Bosons with attraction between neighbours on the chain with third neighbours at filling 1

Each site of the infinite chain with third neighbours (short bonds join i to i + 1, and long bonds i to i + 3) holds any number of bosons, n = b†b. A site has 2 short bonds and 2 long bonds.
H = −Σ_short K_ij − ½ Σ_long K_ij − ½ Σ_short n_i n_j − ¼ Σ_long n_i n_j + Σ u_i, with K_ij = b_i†b_j + h.c. and u = 4n(n − 1).
Bound e, the lowest energy per site at mean density ⟨n⟩ = 1.

Bounds and percentage ranges are rounded outwards (lower ends down, upper ends up). Gaps and other percentages come from the printed numbers.

Anderson's bound writes H as a sum of overlapping cluster Hamiltonians h, each at least its lowest level. Single bonds need no chemical potential here. Each h conserves N = Σ n, so small N can be diagonalized (levels at or near the minimum are rounded down, to certified floors). For the tail of large N, h is bounded by a sum of one-site floors, since ±K_ij ≤ n_i + n_j, and 2n_i n_j ≤ n_i² + n_j².
A short bond has h = −K₁₂ − ½n₁n₂ + (1/3)(u₁ + u₂). On |1, 1⟩, |2, 0⟩ (symmetrized) it is [−1/2, −2; −2, 8/3]. For N = 0…3 the lowest levels are 0, −1, −1.4676, −0.679. For whole n the floor is (13/12)n² − (7/3)n ≥ n − 7/3 on each end, so h ≥ N − 14/3, which is at least −0.6667 from N = 4 on.
A long bond has 1/2 times the h of a short bond.
So e ≥ −1.4676 − 0.7338 ≥ −2.202.

For the star of bonds around a site, let h be 0.61u − 0.73n at the centre, plus the mean of 0.28u + 0.08n − K − 0.5n n_centre over its 2 short neighbours, plus the mean of 0.11u + 0.21n − 0.5K − 0.25n n_centre over its 2 long neighbours. For N = 0…8 the lowest levels are 0, −1.221, −1.739, −2.042, −2.191, −2.2191, −2.072, −1.785, −1.366, and none is below −0.809 from there to N = 11. For whole n the floor is 2.065n² − 4.67n ≥ 0.7n − 3.305 on the centre, 0.435n² − 1.02n ≥ 0.7n − 1.7 on each of 2 tips and 0.1575n² − 0.365n ≥ 0.7n − 1.7775 on each of 2 tips, so h ≥ 0.7N − 10.26, which is at least −1.86 from N = 12 on. The stars add up to H with u replaced by u − 0.44n, so e ≥ 0.44 − 2.2191 ≥ −1.780.

Trial states bound e from above. The best Gutzwiller product of one-site states that was found has probabilities P(0), P(1), … ≈ 0.160, 0.687, 0.147, 0.006, <0.001, … with |⟨b⟩| = 0.83. From its unrounded amplitudes, on-site energy 1.3269, neighbours' interaction −0.75 and hopping −2.0867 give e ≤ −1.509. Products of clusters of 2 sites, holding 1/2 of the short bonds, give −1.538. Matrix-product states of bond dimension 2, 4, 8 and 12 give −1.594, −1.619, −1.628 and −1.629.

In the table, a cluster's bonds first have equal weights within a class, each with its share of its ends. Then each u, n, K_ij and n_i n_j gets its own weight. The chemical potential is optimized for every entry. Sectors up to the listed N are certified one by one, on symmetric states, which hold the lowest level by Perron–Frobenius. Two 4-rings on one bond include any other bond among their sites. A double star is a bond and every bond that touches it. An asterisk means that the tail's floor is reached, so a higher N could do better. Reweighting the two 4-rings on one bond stalled, so that entry repeats the equal weights' bound. Gaps from the reweighted bounds to −1.629 are relative to T = 2.07, the size of the hopping energy in the matrix-product state.
clusters | sites | N ≤ | states in the largest sector | e ≥ (equal) | e ≥ (reweighted) | gap | seconds
bonds | 2, 2 | 24 | 13 | −2.202 | −2.202 | 28% | 0.2
4-rings | 4, 4 | 8 | 85 | −1.872 | −1.871 | 12% | 0.2
4 consecutive sites | 4 | 8 | 85 | −1.873 | −1.871 | 12% | 0.08
stars | 5 | 12 | 588 | −1.796 | −1.780 | 7.3% | 0.5
5 consecutive sites | 5 | 10 | 511 | −1.795 | −1.793 | 7.9% | 0.4
two 4-rings on one bond | 6, 6 | 18 | 33649 | −1.768 | −1.768 | 6.7% | 100
6 consecutive sites | 6 | 12 | 3108 | −1.757 | −1.748 | 5.7% | 0.9
7 consecutive sites | 7 | 14 | 19440 | −1.729 | −1.717 | 4.3% | 3
double stars | 8, 8 | 19 | 108966 | −1.741 | −1.705 | 3.7% | 160
8 consecutive sites | 8 | 15 | 85272 | −1.711* | −1.697* | 3.3% | 34

For the 8 consecutive sites, leaving the weights of n, of u or of the bonds unoptimized gives −1.697, −1.706 or −1.709. With all weights free, also making equivalent sites agree on every P(n) up to n = 4 is inconclusive, as that search ended with a weaker bound. Thus −1.697 ≤ e ≤ −1.629, and the Gutzwiller bound is too high by 5.7% to 9.1% of T.

With the hopping scaled by s, using reweighted 6 consecutive sites:
s | e ≥ | Gutzwiller e ≤ | its largest |⟨b⟩|
1/4 | −0.797 | −0.750 | 0
1/2 | −0.957 | −0.758 | 0.37
3/4 | −1.278 | −1.039 | 0.73
5/4 | −2.310 | −2.064 | 0.88
3/2 | −2.924 | −2.667 | 0.91
2 | −4.235 | −3.955 | 0.94
As e is concave in s, the true hopping energy at s = 1 is at least (−2.924 + 1.629)/0.5 = −2.59 and at most (−1.629 + 1.278)/0.25 = −1.404.